Lower bounds from smaller clusters, for K⁺ K⁺ K⁻ μ⁻

Four point charges move in continuous three-dimensional space, with H = Σ pᵢ²/2mᵢ + Σᵢ<ⱼ qᵢqⱼ/rᵢⱼ and ħ = 1. Particles 1 to 4 are K⁺, K⁺, K⁻, μ⁻, with charges +1, +1, −1, −1 and masses 4.672, 4.672, 4.672, 1 in muon masses, so that energies are in muonic hartree. Only Coulomb forces act, and nothing decays. E is the bottom of the spectrum, at zero total momentum, with identical particles symmetric in space. Labels such as 13 name groups of particles. Bound E by splitting H.

Bounds are rounded outwards (lower ones down, upper ones up), with each ν in the sums over pairs rounded down. Gaps, and percentages of them, come from the printed numbers.

If H is split into pieces, E is at least the sum of their ground energies. An attraction −g/r with kinetic energy νk²/2, where the momentum k is conjugate to the separation, has the ground energy −g²/(2ν). An isolated pair has ν = 1/mᵢ + 1/mⱼ:
attracting pairs | g | ν | energy alone
13, 23 | 1 | 1/4.672 + 1/4.672 | −1.168
14, 24 | 1 | 1/4.672 + 1 | −0.4118

Drop the repulsions (12, 34) and divide each particle's kinetic energy equally among its attractions. Rounded down, the pairs get ν₁₃ = ν₂₃ = 0.2140; ν₁₄ = ν₂₄ = 0.6070, so E ≥ −½[2 × 1/0.2140 + 2 × 1/0.6070] ≥ −6.3204. Better, particle 1 gives all to 13; 2 gives all to 23; 3 gives 0.5 to 13 and 0.5 to 23; 4 gives 0.5 to 14 and 0.5 to 24. Then ν₁₃ = ν₂₃ = 0.3210; ν₁₄ = ν₂₄ = 0.5, and E ≥ −½[2 × 1/0.3210 + 2 × 1/0.5] ≥ −5.1153.

At zero total momentum p₁ can be eliminated, and any combination Σcₙpₙ with cⱼ − cᵢ = 1 (and c₁ = 0) is conjugate to the separation of i and j. A semidefinite program picks
k₁₃ = 0.698p₂ + p₃ + 0.473p₄, ν₁₃ = 0.376
k₁₄ = 0.211p₂ + 0.143p₃ + p₄, ν₁₄ = 0.684
k₂₃ = −0.698p₂ + 0.302p₃ − 0.225p₄, ν₂₃ = 0.376
k₂₄ = −0.211p₂ − 0.068p₃ + 0.789p₄, ν₂₄ = 0.684
To three decimals, Σνk² is 0.427p₂² + 0.427p₃² + 1.213p₄² + 0.427p₂·p₃ + 0.427p₂·p₄ + 0.427p₃·p₄, and twice the kinetic energy is 0.428p₂² + 0.428p₃² + 1.214p₄² + 0.428p₂·p₃ + 0.428p₂·p₄ + 0.428p₃·p₄. Unrounded, the latter minus the former is positive semidefinite. So E ≥ −½[2 × 1/0.376 + 2 × 1/0.684] ≥ −4.1216.

A triple can also keep part of a repulsion. Each takes a positive part of the kinetic form, which fixes its three ν (rounded here, with their shares of the isolated values; the rest of each is spent in triples that lack that pair). Its energy is at least inf (hφ)/φ for its Hamiltonian h and any φ > 0 (Barta). Here log φ is a polynomial of 255 terms in compactified distances, and Bernstein expansions verify the infimum. With optimized shares:
134 (and likewise 234): potential −0.32/r₁₃ − 0.58/r₁₄ + 0.5/r₃₄, with ν₁₃ = 0.1523 (36%), ν₁₄ = 0.4583 (38%), ν₃₄ = 0.1397 (12%). Its pair 14 alone would have −0.3670, and the triple is above −0.36964.
123: potential −0.68/r₁₃ − 0.68/r₂₃ + 0.76/r₁₂, with ν₁₃ = 0.2738 (64%), ν₂₃ = 0.2738 (64%), ν₁₂ = 0.1000 (23%). Its pair 13 alone would have −0.8444, and the triple is above −0.85323.
124: potential −0.42/r₁₄ − 0.42/r₂₄ + 0.24/r₁₂, with ν₁₄ = 0.6151 (51%), ν₂₄ = 0.6151 (51%), ν₁₂ = 0.0012 (0.28%). Its pair 14 alone would have −0.1434, and the triple is above −0.25061.
So E ≥ −2 × 0.36964 − 0.85323 − 0.25061 ≥ −1.8432.

Alternatively, keep all six forces. At each distance R of its nuclei, a hydrogen molecule's electrons lie above the clamped curve W(R), which includes 1/R and is bounded below separately. Let −ε(s) be the resulting lower bound on the nuclear motion sk²/2 + W, so that ε(0) = 1.1746. Let 3 and 4 play the molecule's electrons, with an inverse mass of at least a = 0.214, and keep only the relative motion of 1 and 2, whose inverse masses, rounded down, add up to ν = 0.428. Scaling gives s = ν/a ≥ 2, and E ≥ −ε/a = −1.0118/0.214 ≥ −4.7281. Better, give a share θ of the whole potential to this molecule, with a = 0.214, and the rest to a second, of opposite charges, in which 1 and 2 play the electrons, with inverse mass b = 0.2097. What is left lets the nuclei vibrate with s = (0.428 − 2b)/a ≥ 0.04 and (1.214 − 2a)/b ≥ 3.7. So E ≥ −1.1181θ²/a − 1.0118(1 − θ)²/b, whose maximum, near θ = 0.480, is at least −2.5085. The value ε = 1.0118 isn't set by the well, but is all that is proved about W beyond R = 170.

From above, 200 correlated Gaussians give E ≤ −1.6406, in ball arithmetic. Relative to that energy:
pieces | E ≥ | gap | seconds
pairs, equal shares | −6.3204 | 285% | –
pairs, tuned shares | −5.1153 | 212% | –
pairs, mixed momenta | −4.1216 | 151% | 0.05
triples | −1.8432 | 12% | 100
one hydrogen molecule | −4.7281 | 188% | –
two hydrogen molecules | −2.5085 | 53% | –
Thus −1.8432 ≤ E ≤ −1.6406, from the row for triples. Triples close 92% of the gap that pairs leave.

The rest is uncertified. The triples' own trial energies add up to −1.8268, so up to about 8.1% of their gap comes from bounding them, and the rest from the splitting. With the repulsions dropped, the best triples would give about −4.02. In the Gaussian state the repulsion is 0.782 (12) and 0.586 (34), or 55% of the pairs' gap of 2.4810. Each triple's mean in that state exceeds its bound. The last column is the loss, relative to |E|, of the best splitting without that triple and its copies.
triple | mean | excess, over all copies | loss without it
134 (×2) | −0.31065 | 0.11798 | 42%
123 | −0.82463 | 0.02860 | 50%
124 | −0.19472 | 0.05589 | 9.8%

The relaxations' optimal ⟨1/r⟩, beside the Gaussian state's:
pairs | coupling | pairs' optimum | triples' optimum | Gaussians
12 | +1 | dropped | 0.55 | 0.782
13, 23 | −1 | 2.66 | 1.6 | 1.62
14, 24 | −1 | 1.46 | 0.74 | 0.707
34 | +1 | dropped | 0.39 | 0.586